Exact dimer ground states of a spin-(1, 1, ½, ½) chain with two dimers per cell

Each cell n ∈ ℤ has spins aₙ, bₙ, cₙ and dₙ of lengths 1, 1, ½ and ½ (ħ = 1), in that order. With Tₙ = aₙ + bₙ and Uₙ = cₙ + dₙ,

H = D + λV, D = Σₙ [0.5 Tₙ² + 0.5 Uₙ²], V = Σₙ [cₙ·Tₙ₊₁ + cₙ·Tₙ + aₙ·Uₙ + aₙ₊₁·Uₙ].

Singlets on these dimers have energy 0. Bracket the range −λ₋ ≤ λ ≤ λ₊ in which no state is lower.

Bounds are rounded outwards (lower ones down, upper ones up), but values after ≈ are rounded to the nearest. Percentages come from the printed bounds.

If C is a spin, or a sum of spins, outside a dimer of total spin T, and has length at most ℓ, then −r T²/2 ≤ C·T ≤ ℓ T²/2, with r = 1 for ℓ = ½ and ℓ + 1 otherwise, the triplet being the worst case. H ≥ 0 as long as each dimer's term in D pays for its terms in λV.

For λ > 0, the terms of V, grouped by dimer, obey (cₙ₋₁ + cₙ)·Tₙ ≥ −2 Tₙ²/2 and (aₙ + aₙ₊₁)·Uₙ ≥ −3 Uₙ²/2, so λ₊ ≥ 1/3. H is also the sum of the translates of

0.5 T₂² + 0.25 U₁² + 0.25 U₂² + λ[c₁·T₂ + c₂·T₂ + a₂·U₂ + a₂·U₁],

which on c₁…d₂ first turns negative at |λ| = 0.5657 for total spin 0, 0.4601 for 1, 0.5297 for 2 and 2.9195 for 3 (and no sooner for any other), so λ₊ ≥ 0.46.

Any state with ⟨λV⟩ < 0 wins once |λ| > ⟨D⟩/|⟨V⟩|. Trial states that gained little or nothing are left out. As a product state that repeats every two cells, couple b₁ + c₁ (spin 3/2) with a₁ to total spin ½, pointing up, so that ⟨a₁·b₁⟩ = −5/3, ⟨a₁·c₁⟩ = −5/6, ⟨bᶻ₁⟩ = 5/9, ⟨cᶻ₁⟩ = 5/18 and ⟨aᶻ₁⟩ = −1/3; couple d₁ + b₂ (spin 3/2) with a₂ to total spin ½, pointing up, so that ⟨d₁·a₂⟩ = −5/6, ⟨a₂·b₂⟩ = −5/3, ⟨dᶻ₁⟩ = 5/18, ⟨bᶻ₂⟩ = 5/9 and ⟨aᶻ₂⟩ = −1/3; couple c₂ with d₂ to a singlet, so that ⟨c₂·d₂⟩ = −3/4. Per cell this has ⟨D⟩ = 121/162 and ⟨V⟩ = −86/81, so λ₊ ≤ 121/172 ≈ 0.7035. The best state of a finite run, with singlets elsewhere, gives λ₊ ≤ 0.5636 on a₁…b₂ (total spin 1), 0.5443 on a₁…d₂ (1) and 0.5309 on c₁…d₃ (1). Matrix-product states of bond dimension χ give λ₊ ≤ 1.0345/1.9994 ≤ 0.5175 (χ = 8), 0.7282/1.4291 ≤ 0.5096 (χ = 16) and 0.7023/1.3802 ≤ 0.5089 (χ = 32). Sharing each term among its copies in a cluster, equally or optimally, gives these lower bounds on λ₊:

best cluster tried of each length | equal shares | optimized | short of 0.5089 by | time
c₁…d₂ | 0.460 | 0.460 | 9.6% | 0.03 s
b₁…d₂ | 0.460 | 0.460 | 9.6% | 0.04 s
a₁…d₂ | 0.346 | 0.476 | 6.5% | 0.1 s
c₁…c₃ | 0.368 | 0.476 | 6.5% | 0.6 s
c₁…d₃ | 0.430 | 0.489 | 3.9% | 3 s

So 0.489 ≤ λ₊ ≤ 0.5089. The lower bound comes from the row c₁…d₃, and the upper from the state with χ = 32, by separate certificates that are not printed.

For λ < 0, the terms of −V, grouped by dimer, obey −(cₙ₋₁ + cₙ)·Tₙ ≥ −Tₙ²/2 and −(aₙ + aₙ₊₁)·Uₙ ≥ −2 Uₙ²/2, so λ₋ ≥ 1/2. H is also the sum of the translates of

0.5 T₂² + 0.25 U₁² + 0.25 U₂² + λ[c₁·T₂ + c₂·T₂ + a₂·U₂ + a₂·U₁],

which on c₁…d₂ first turns negative at |λ| = 0.7491 for total spin 1, 0.7025 for 2, 0.8047 for 3 and 1.0000 for 4 (and no sooner for any other), so λ₋ ≥ 0.702.

As a product state that repeats every cell, couple d₁ + a₂ (spin 3/2) with b₂ to total spin ½, pointing up, so that ⟨d₁·b₂⟩ = −5/6, ⟨a₂·b₂⟩ = −5/3, ⟨dᶻ₁⟩ = 5/18, ⟨aᶻ₂⟩ = 5/9 and ⟨bᶻ₂⟩ = −1/3; point c₁ up. Per cell this has ⟨D⟩ = 11/9 and ⟨V⟩ = 116/81, so λ₋ ≤ 99/116 ≈ 0.8534. Finite runs give λ₋ ≤ 0.8506 on a₁…d₂ (total spin 1) and 0.8305 on c₁…d₃ (1). Matrix-product states give λ₋ ≤ 1.8596/2.4079 ≤ 0.7723 (χ = 4), 1.3321/1.8311 ≤ 0.7275 (χ = 8) and 1.2982/1.7889 ≤ 0.7257 (χ = 16). Clusters give these lower bounds on λ₋:

best cluster tried of each length | equal shares | optimized | short of 0.7257 by | time
c₁…d₂ | 0.702 | 0.702 | 3.3% | 0.04 s
b₁…d₂ | 0.702 | 0.702 | 3.3% | 0.05 s
a₁…d₂ | 0.553 | 0.713 | 1.8% | 0.1 s
c₁…c₃ | 0.558 | 0.713 | 1.8% | 0.6 s
c₁…d₃ | 0.647 | 0.7193 | 0.88% | 3 s

So 0.7193 ≤ λ₋ ≤ 0.7257. The lower bound comes from the row c₁…d₃, and the upper from the state with χ = 16, by separate certificates that are not printed.